The scattering parameter of the finite-range potential 2 − r⁴ in four dimensions, ℓ = 0, bounded by its Born series

In the continuum in four dimensions, H = −∇² + g v(r) (ħ = 1, mass ½), with v(r) = 2 − r⁴ for r < 1 and v = 0 beyond. At zero energy and ℓ = 0 the radial function R approaches 1 − a/r². How tightly do N Born terms confine a at g = 80 and g = −2.1, and what changes with ℓ = 1?

Bounds are rounded outwards (lower ones down, upper ones up), as is the limit on the eigenvalues x, but coefficients in formulas go to the nearest. Percentages, except shares of μ, come from the printed numbers.

Expand R = Σ(−g)ⁿfₙ from the free solution f₀ = 1. Later orders are bounded and solve −fₙ₊₁″ − 3fₙ₊₁′/r = v fₙ with fₙ₊₁′(1) = −2fₙ₊₁(1). Then a = m₀g − m₁g² + m₂g³ − …, with mₙ = fₙ₊₁(1).

v f₀ = 2 − r⁴
f₁ = 5/12 − r²/4 + r⁶/48
m₀ = 3/16 = 0.1875
v f₁ = 5/6 − r²/2 − 5r⁴/12 + 7r⁶/24 − r¹⁰/48
f₂ = 37/288 − 5r²/48 + r⁴/48 + 5r⁶/576 − 7r⁸/1920 + r¹²/8064
m₁ = 169/3360 ≈ 0.05029762
v f₂ = 37/144 − 5r²/24 − 25r⁴/288 + 35r⁶/288 − 9r⁸/320 − 5r¹⁰/576 + 157r¹²/40320 − r¹⁶/8064
f₃ = 234481/6350400 − 37r²/1152 + 5r⁴/576 + 25r⁶/13824 − 7r⁸/4608 + 3r¹⁰/12800 + 5r¹²/96768 − 157r¹⁴/9031680 + r¹⁸/2903040
m₂ = 18121/1290240 ≈ 0.01404467
m₃ ≈ 0.003948233, m₄ ≈ 0.001111334, m₅ ≈ 0.0003128921, m₆ ≈ 0.00008809799

These are moments of a positive measure μ on the eigenvalues x of the Birman–Schwinger kernel K = √v (−∇²)⁻¹ √v, and a = ∫ g dμ/(1 + gx). Here Tr K = 5/12 ≈ 0.41667 and Tr K² = 1/12 ≈ 0.083333, which exceeds each x², so 0 < x < 1/3.4. For g > −3.4, Jensen's inequality for dμ shows that (3g/16)/(1 + 169g/630) is below a for repulsion and above it for attraction. For x dμ it gives a ≤ 3g/16 − (169g²/3360)/(1 + 18121g/64896). For (1 − 3.4x)dμ, whose mean is (m₁ − 3.4m₂)/(m₀ − 3.4m₁) = 16423/106368, it gives a ≥ 0.0347083g/(1 + 16423g/106368) + 0.152792g/(1 + 5g/17). With m₀m₂ − m₁² = 74801/722534400, m₀m₃ − m₁m₂ = 48619/1435033600 and m₁m₃ − m₂² ≈ 1.3339×10⁻⁶, the two-point Gauss rule sharpens the first formula to (3g/16 + 0.0110639g²)/(1 + 0.327262g + 0.0128843g²). Decimals are shown rounded, while these formulas, the Born sums and the bounds use unrounded ones. The tables use such rules for N moments, fixing nodes at the ends of the range as needed (Radau, Lobatto), and gaps are relative to a as found by direct integration.

At g = 80 the series diverges, its radius being below m₀/m₁ ≈ 3.728:
N | Born sum | lower | upper | gap
1 | 15.00 | 0.611 | 15.0 | 1790%
2 | −306.9 | 0.667 | 1.88 | 151%
3 | 6884 | 0.706 | 1.208 | 62%
4 | −154800 | 0.782 | 1.115 | 41%
5 | 3487000 | 0.784 | 0.828 | 5.5%
6 | −7.854×10⁷ | 0.8020 | 0.826 | 3.0%
7 | 1.769×10⁹ | 0.8021 | 0.8056 | 0.44%
Direct integration (uncertified) gives 0.8043, so the upper bound has 93% of the slack at N = 4. The hard sphere's a ≤ 1 beats the upper bound up to N = 4.

At g = −2.1 the sector has no bound state, since 2.1 < 3.4:
N | Born sum | lower | upper | gap
1 | −0.3938 | −1.030 | −0.393 | 68%
2 | −0.6156 | −0.974 | −0.901 | 7.8%
3 | −0.7456 | −0.948 | −0.9300 | 1.9%
4 | −0.8224 | −0.9368 | −0.933402 | 0.36%
5 | −0.8678 | −0.933547 | −0.9334591 | 0.0094%
6 | −0.8946 | −0.9334650 | −0.933461450 | 0.00038%
Direct integration (uncertified) gives −0.933461474, so the four-term sum misses by 12% and the Gauss rule by 0.0064%.

With ℓ = 1, R approaches r − a/r³, R/r = Σ(−g)ⁿfₙ, f₀ = 1 and −fₙ₊₁″ − 5fₙ₊₁′/r = v fₙ with fₙ₊₁′(1) = −4fₙ₊₁(1):
v f₀ = 2 − r⁴
f₁ = 5/24 − r²/6 + r⁶/60
m₀ = 7/120 ≈ 0.05833333
v f₁ = 5/12 − r²/3 − 5r⁴/24 + r⁶/5 − r¹⁰/60
f₂ = 41/1440 − 5r²/144 + r⁴/96 + r⁶/288 − r⁸/480 + r¹²/11520
m₁ = 13/2304 ≈ 0.005642361
v f₂ = 41/720 − 5r²/72 − 11r⁴/1440 + r⁶/24 − 7r⁸/480 − r¹⁰/288 + 13r¹²/5760 − r¹⁶/11520
f₃ = 97651/29030400 − 41r²/8640 + 5r⁴/2304 + 11r⁶/86400 − r⁸/2304 + r¹⁰/9600 + r¹²/55296 − 13r¹⁴/1451520 + r¹⁸/4561920
m₂ = 13579/22809600 ≈ 0.0005953195
m₃ ≈ 0.00006421406
Now Tr K = 5/24 ≈ 0.20833 and Tr K² = 13/960 ≈ 0.013542, so 0 < x < 1/8.5. For g > −8.5, 0.0198348g/(1 + 26557g/473220) + 0.0384985g/(1 + 2g/17) ≤ a ≤ 7g/120 − (13g²/2304)/(1 + 13579g/128700). At g = 80 that is 0.584 ≤ a ≤ 0.842, around the integrated 0.648, a gap of 40% instead of 62%. The Gauss rule (7g/120 + 0.00216329g²)/(1 + 0.133811g + 0.00273757g²) gives a ≥ 0.633. Numerically, the largest x is 1/9.186 instead of 1/3.552, and its share of μ 85% instead of 94%.